An organic radical with 15 nuclei, in a field

An electron spin 1/2 has H = 90 Sᶻ + Σ A S·I (model values, MHz) with 1 × ³¹P (I = 1/2, A = 60), 2 × ²H (I = 1, A = 50), 3 × ²H (I = 1, A = 15) and 9 × ²H (I = 1, A = 1). Bound the lowest energy E at M = Sᶻ + Σ Iᶻ = −9, 0 and 7.

Bounds are rounded outwards (lower ones down, upper ones up), and the pieces' minima and the coefficients in Hψ/ψ are rounded down. Gains and percentages come from the printed bounds.

A star of bonds has no sign problem, so by Perron–Frobenius each group's total spin K is maximal in the lowest state, K = (1/2, 2, 3, 9). Give each a piece A S·K + βSᶻ − μm, with m = Sᶻ + Kᶻ. These sum to H − μM if Σβ = 90 + 3μ, and then E ≥ μM + the sum of their minima. Their lower Breit–Rabi levels are −A/4 − μm − ½√(A²(K+½)² + 2Aβm + β²), or AK/2 ± β/2 − μm in the stretched states m = ±(K+½). With μ = 0, β = (62, 28, 0, 0) gives E ≥ −58.140 − 84.280 − 30.000 − 5.000 = −177.42 at every M.

Barta's bound is E ≥ min Hψ/ψ for any ψ > 0, with the off-diagonal elements made negative. View a group as 2K qubits with n up, and take ψ = Π zⁿ. To the diagonal energy, flip-flops add −Σ|A|z(2K − n)/2 with the electron up, and −Σ|A|n/(2z) with it down.

M = −9. The basis state Sᶻ = −1/2, Kᶻ = (1/2, 2, −2, −9) gives E ≤ −(90 + 60×1/2 + 50×2 − 15×2 − 1×9)/2 = −90.5. With μ = −4 the minima are:
  A = 60, β = 23, at m = 0: −15 − ½√(60² + 23²) ≥ −47.129
  A = 50, β = 21, at m = 1/2: −12.5 + 2 − ½√(125² + 1050 + 21²) ≥ −75.915
  A = 15, β = 28, at m = −1/2: −3.75 − 2 − ½√(52.5² − 420 + 28²) ≥ −33.680
  A = 1, β = 6, at m = −17/2: −0.25 − 34 − ½√(9.5² − 102 + 6²) ≥ −36.713
So E ≥ −47.129 − 75.915 − 33.680 − 36.713 + 36 = −157.437. With z = (1.2, 1.2, 0.48, 0.022), Hψ/ψ is at least:
  electron up, Σn = 5: −224.798 + 66n₁ + 55n₂ + 11.1n₃ + 0.511n₄, least at (0, 0, 0, 5): −222.243
  electron down, Σn = 6: 47 − 55n₁ − 45.834n₂ − 23.125n₃ − 23.228n₄, least at (1, 4, 0, 1): −214.564
So E ≥ −222.243 by Barta. Diagonalizing 80 states certifies [−120.90, −120.89], with ⟨Kᶻ⟩ ≈ (0.25, 0.95, −0.95, −8.98).

M = 0. The basis state Sᶻ = −1/2, Kᶻ = (1/2, 2, 3, −5) gives E ≤ −(90 + 60×1/2 + 50×2 + 15×3 − 1×5)/2 = −130. With μ = −0.6 the minima are:
  A = 60, β = 55, at m = 0: −15 − ½√(60² + 55²) ≥ −55.698
  A = 50, β = 16, at m = 3/2: −12.5 + 0.9 − ½√(125² + 2400 + 16²) ≥ −79.204
  A = 15, β = 4.2, at m = −1/2: −3.75 − 0.3 − ½√(52.5² − 63 + 4.2²) ≥ −30.084
  A = 1, β = 13, at m = −11/2: −0.25 − 3.3 − ½√(9.5² − 143 + 13²) ≥ −8.941
So E ≥ −55.698 − 79.204 − 30.084 − 8.941 = −173.927. With z = (1.3, 1.3, 1.3, 1.3), Hψ/ψ is at least:
  electron up, Σn = 14: −286.2 + 69n₁ + 57.5n₂ + 17.25n₃ + 1.15n₄, least at (0, 0, 0, 14): −270.1
  electron down, Σn = 15: 47 − 53.077n₁ − 44.231n₂ − 13.27n₃ − 0.885n₄, least at (1, 4, 6, 4): −266.161
So E ≥ −270.1 by Barta. Diagonalizing 140 states certifies [−145.1241, −145.1240], with ⟨Kᶻ⟩ ≈ (0.48, 1.95, 2.98, −4.97).

M = 7. The basis state Sᶻ = −1/2, Kᶻ = (1/2, 2, 3, 2) gives E ≤ −(90 + 60×1/2 + 50×2 + 15×3 + 1×2)/2 = −133.5. With μ = −0.3 the minima are:
  A = 60, β = 58, at m = 0: −15 − ½√(60² + 58²) ≥ −56.726
  A = 50, β = 21, at m = 3/2: −12.5 + 0.45 − ½√(125² + 3150 + 21²) ≥ −81.361
  A = 15, β = 2.1, at m = −1/2: −3.75 − 0.15 − ½√(52.5² − 31.5 + 2.1²) ≥ −30.021
  A = 1, β = 8, at m = 3/2: −0.25 + 0.45 − ½√(9.5² + 24 + 8²) ≥ −6.476
So E ≥ −56.726 − 81.361 − 30.021 − 6.476 − 2.1 = −176.684. With z = (1.4, 1.4, 2, 44), Hψ/ψ is at least:
  electron up, Σn = 21: −715 + 72n₁ + 60n₂ + 22.5n₃ + 22.5n₄, least at (0, 0, 6, 15): −242.5
  electron down, Σn = 22: 47 − 51.429n₁ − 42.858n₂ − 11.25n₃ − 0.512n₄, least at (1, 4, 6, 11): −248.993
So E ≥ −248.993 by Barta. Diagonalizing 115 states certifies [−148.2715, −148.2714], with ⟨Kᶻ⟩ ≈ (0.48, 1.95, 2.98, 2.03).

Each bound's distance from the upper end of E's enclosure, relative to that end's gain below the basis state. The last two bounds optimize a log ψ that is quadratic in the n's:
M | gain | pieces | Barta | quadratic, lower | quadratic, upper
−9 | 30.39 | 120% | 334% | −124.46 (12%) | −120.76 (0.43%)
0 | 15.124 | 190% | 826% | −149.97 (32%) | −145.1204 (0.024%)
7 | 14.7714 | 192% | 682% | −152.73 (30%) | −148.2681 (0.022%)